Positive kernels for the spin-½ chain with Heisenberg couplings 1/r² and short-range Ising bonds

Each site n ∈ ℤ has a spin Sₙ of length ½ (ħ = 1), and

H = Σₙ Σᵣ J(r) Sₙ·Sₙ₊ᵣ + Σₙ [−0.5 SᶻₙSᶻₙ₊₁],

with J(r) = 1/r² for every r ≥ 1. Bound the ground-state energy per site, e, with no cut-off on the range.

Bounds are rounded outwards (lower ones down, upper ones up), and each term of a lower bound, such as the self-energy, is rounded down. Gaps and percentages come from the printed numbers.

For a block of ℓ adjacent spins with total spin T, let Q(ℓ) = T² ≥ 0. Summed over positions, it holds each pair at distance r < ℓ with weight 2(ℓ − r), and each Sₙ² with weight ℓ. Since J = 1, 1/4, 1/9, 1/16, 1/25, 1/36, … is convex, the numbers a(ℓ) = [J(ℓ − 1) − 2J(ℓ) + J(ℓ + 1)]/2 are positive: a(4) = 47/3600, a(5) = 37/7200, a(6) ≈ 0.00243, a(7) ≈ 0.00129, …. Per site, the sum of a(ℓ)Q(ℓ) over ℓ ≥ 4 is ½G(0) Sₙ² + Σᵣ G(r) Sₙ·Sₙ₊ᵣ, where G equals J for r ≥ 3 and continues inwards along a straight line, G(2) = 23/144, G(1) = 5/24 and G(0) = 37/144. G is called a positive kernel because this operator is nonnegative. Odd blocks have half-integer spin and Q ≥ 3/4, so it is even at least (3/4)[a(5) + a(7) + …] ≥ 0.0055.

Taking that operator out of H leaves J − G = 19/24 at r = 1 and 13/144 at r = 2, the short-range terms, and the self-energy −(37/288) Sₙ² = −37/384. Apart from that constant, this is the sum of the translates of

K = (19/48) (S₁·S₂ + S₂·S₃) + (13/144) S₁·S₃ − (1/4) (Sᶻ₁Sᶻ₂ + Sᶻ₂Sᶻ₃),

and so at least K's lowest level per site. The sectors of K begin at −0.29615 for total Sᶻ = ±½ (3 states) and 55/576 ≈ 0.095 for ±3/2 (1). So e ≥ −0.2962 − 0.0964 + 0.0055 = −0.3871.

A matrix-product state of bond dimension 24, with blocks of over 49 spins bounded piecewise by Cauchy–Schwarz, gives e ≤ −0.342. It has ⟨Q(4)⟩ = 0.79, ⟨Q(5)⟩ = 0.92, ⟨Q(6)⟩ = 0.89, ⟨Q(7)⟩ = 0.99 and ⟨Q(12)⟩ = 1.10. Its Σ a(ℓ)[⟨Q(ℓ)⟩ − min Q(ℓ)] over 4 ≤ ℓ ≤ 49 is 0.0155, which is 34% of the gap from −0.342 down to −0.3871.

Using only blocks with ℓ ≥ 6 gives G(0), …, G(4) ≈ 0.1011, 0.0889, 0.0767, 0.0644, 0.0522, so J − G ≈ 0.9111, 0.1733, 0.0467, 0.0103. Sharing each remaining term unevenly among its copies on five spins gives

K = 0.15 S₁·S₂ + 0.30555 S₂·S₃ + 0.30555 S₃·S₄ + 0.15 S₄·S₅ + 0.1733 S₂·S₄ + 0.02335 S₁·S₄ + 0.02335 S₂·S₅ + 0.0103 S₁·S₅ − 0.1 Sᶻ₁Sᶻ₂ − 0.15 Sᶻ₂Sᶻ₃ − 0.15 Sᶻ₃Sᶻ₄ − 0.1 Sᶻ₄Sᶻ₅.

The sectors of K begin at −0.3269 for total Sᶻ = ±½, −0.202 for ±3/2 and 0.16035 for ±5/2. So e ≥ −0.3269 − 0.0380 (self-energy) + 0.0016 (odd blocks) − 0.0001 (rounding of the couplings) = −0.3634.

Below, couplings that fit in a cluster are bounded by minimizing over density matrices with equal left and right marginals. The longer ones are each set to their least value, −0.75 J(r), or absorbed in a kernel that equals J at those distances. It is the straight line, or an optimized one that may hold any squares of weighted sums of 25 adjacent spins and reweight the odd blocks. A gap is the distance to −0.342 as a fraction of |e| ≈ 0.342.

spins | ΣJ beyond the cluster | bond by bond | gap | straight line | gap | optimized | gap | its time
3 | 0.39 | −0.656 | 92% | −0.387 | 13% | −0.386 | 13% | 0.08 s
4 | 0.28 | −0.627 | 83% | −0.387 | 13% | −0.385 | 13% | 0.1 s
5 | 0.22 | −0.522 | 53% | −0.363 | 6.1% | −0.362 | 5.8% | 0.2 s
6 | 0.18 | −0.510 | 49% | −0.363 | 6.1% | −0.362 | 5.8% | 0.3 s
7 | 0.15 | −0.466 | 36% | −0.354 | 3.5% | −0.354 | 3.5% | 0.4 s
8 | 0.13 | −0.460 | 35% | −0.354 | 3.5% | −0.354 | 3.5% | 3 s

Altogether −0.354 ≤ e ≤ −0.342. The lower bound comes from the table's optimized entry for eight spins, by a separate certificate that is not printed. On eight spins the optimized kernel leaves a gap of 0.012, 9.8 times smaller than the 0.118 from bounding far bonds one by one. The kernels there, and the uncertified means of Sₙ·Sₙ₊ᵣ, are:

r | J | straight-line G | optimized G | mean with the optimized G | in the trial state
0 | – | 0.042 | 0.042 | – | –
1 | 1.0 | 0.039 | 0.039 | −0.451 | −0.438
2 | 0.25 | 0.035 | 0.037 | 0.188 | 0.172
3 | 0.11 | 0.032 | 0.034 | −0.176 | −0.137
4 | 0.063 | 0.029 | 0.031 | 0.142 | 0.095
5 | 0.040 | 0.025 | 0.027 | −0.176 | −0.084
6 | 0.028 | 0.022 | 0.023 | 0.188 | 0.067
7 | 0.020 | 0.019 | 0.020 | −0.451 | −0.061